Effective mass along ∇z from the ground state's density, in a tetragonal lattice with space group P4₃

In the infinite continuum, H = −∇² + (∇²√ρ)/√ρ has ground state √ρ, where

ρ = 1 + 0.1 C₁ − 0.35 C₂
C₁ = sin x sin z + sin y cos z
C₂ = sin(x + y) sin z − sin(x − y) cos z

The coordinates are the phases of the reciprocal basis vectors, in which ∇² = ∂x² + ∂y² + 1.5∂z². For small k along ∇z the lowest band is φ|k|². Bound φ = m/m*, which is also a mean-field condensate's superfluid fraction at this density.

Bounds are rounded outwards (lower ones down, upper ones up). Percentages come from the printed numbers.

For periodic u, the state √ρ exp(iκ(z + u)) has energy κ²J, where J = ⟨ρ|∇(z + u)|²⟩ is a mean over the cell. The best u is exact to order κ², so φ = min J/1.5. Subdividing the cell proves 0.42 ≤ ρ ≤ 1.58, so φ ≥ 0.42. By Cauchy–Schwarz, any conserved current also gives a lower bound. A uniform one gives φ ≥ 1/⟨1/ρ⟩ ≥ 0.92, and straight streamlines (Leggett) the mean of each line's harmonic mean, φ ≥ 0.92. At fixed z, ρ averages to 1, so no u(z) improves on φ ≤ 1.

Any u has a residual r = ∇·ρ∇(z + u), and correcting it would lower J by exactly ⟨r (−∇·ρ∇)⁻¹ r⟩. Replacing ρ there by its extremes puts the minimum between J − R/0.42 and J − R/1.58, where R = ⟨r (−∇²)⁻¹ r⟩. These twelve waves are needed, with −∇²f = tf:

wave | t | mean square
f₁ = sin x cos z − sin y sin z | 2.5 | 1/2
f₂ = sin(x + y) cos z + sin(x − y) sin z | 3.5 | 1/2
f₃ = cos x + cos y | 1 | 1
f₄ = cos(2x − y) + cos(x + 2y) | 5 | 1
f₅ = cos x cos 2z − cos y cos 2z | 7 | 1/2
f₆ = cos x sin 2z − cos y sin 2z | 7 | 1/2
f₇ = sin x sin y cos 2z | 8 | 1/8
f₈ = cos 2x cos 2z − cos 2y cos 2z | 10 | 1/2
f₉ = cos 2x sin 2z − cos 2y sin 2z | 10 | 1/2
f₁₀ = cos(2x + y) sin 2z − cos(x − 2y) sin 2z | 11 | 1/2
f₁₁ = cos(2x − y) cos 2z − cos(x + 2y) cos 2z | 11 | 1/2
f₁₂ = sin 2x sin 2y sin 2z | 14 | 1/8

∇z·∇C₁ = 1.5 f₁ and ∇z·∇C₂ = 1.5 f₂. So u = 0 has r = 0.15 f₁ − 0.525 f₂ and R = 0.15²×(1/2)/2.5 + 0.525²×(1/2)/3.5 ≈ 0.04388, giving 0.930 ≤ φ ≤ 0.982. Next vary u in f₁ and f₂.

−∇·(C₁∇f₁) = 4 f₇ − (5/4) f₉
−∇·(C₂∇f₁) = (1/2) f₄ + (3/4) f₅ − (3/4) f₆ − (5/4) f₁₀ + (5/4) f₁₁
−∇·(C₁∇f₂) = (1/4) f₃ − (3/4) f₄ + f₅ − f₆ − (3/2) f₁₀ + (3/2) f₁₁
−∇·(C₂∇f₂) = (5/2) f₈ + (7/2) f₁₂

With coefficients c₁ and c₂, J = 1.5 − 0.15 c₁ + 0.525 c₂ + 1.25 c₁² + 1.75 c₂². Near its minimum, u = 0.06 f₁ − 0.15 f₂ has J ≈ 1.45613 and
r = 0.00375 f₃ − 0.00075 f₄ + 0.03075 f₅ − 0.03075 f₆ − 0.024 f₇ − 0.13125 f₈ + 0.0075 f₉ − 0.04875 f₁₀ + 0.04875 f₁₁ − 0.18375 f₁₂.
Then R ≈ 0.00154 (its largest parts being 56% from f₈, 20% from f₁₂ and 7.0% from f₁₀), so 0.9683 ≤ φ ≤ 0.9702. The best u has the symmetry of ∇z·∇ρ, and all such waves up to a cutoff give:

symmetrized waves in u | J/1.5 ≤ | φ ≥ | φ ≤ | width/(1 − φ) | time
6 with t ≤ 3.5 | 0.9708 | 0.9683 | 0.9701 | 5.9% | 1 ms
15 with t ≤ 6.5 | 0.9708 | 0.9683 | 0.9701 | 5.9% | 1 ms
37 with t ≤ 11.5 | 0.96990 | 0.96930 | 0.96974 | 1.4% | 5 ms
85 with t ≤ 21.5 | 0.969658 | 0.969578 | 0.969637 | 0.19% | 2 ms
190 with t ≤ 37 | 0.9696219 | 0.9696186 | 0.9696211 | 0.0082% | 8 ms
420 with t ≤ 62.5 | 0.96962037 | 0.96962025 | 0.96962034 | 0.00030% | 22 ms

So 1.03133150 ≤ m*/m ≤ 1.03133160. Second order in ρ − 1 gives 1 − 0.04388/1.5, which is provably too high, by about 3.7% of 1 − φ. Along ∇x, φ lies in [0.9808, 0.9809], so that direction is lighter.

Changing the modulation gives:

ρ | second order | certified φ
1 + 0.05 C₁ − 0.175 C₂ | 0.9927 | [0.9926, 0.9927]
1 − 0.35 C₂ | 0.9738 | [0.9729, 0.9730]
1 + 0.1 C₁ | 0.9970 | [0.9969, 0.9970]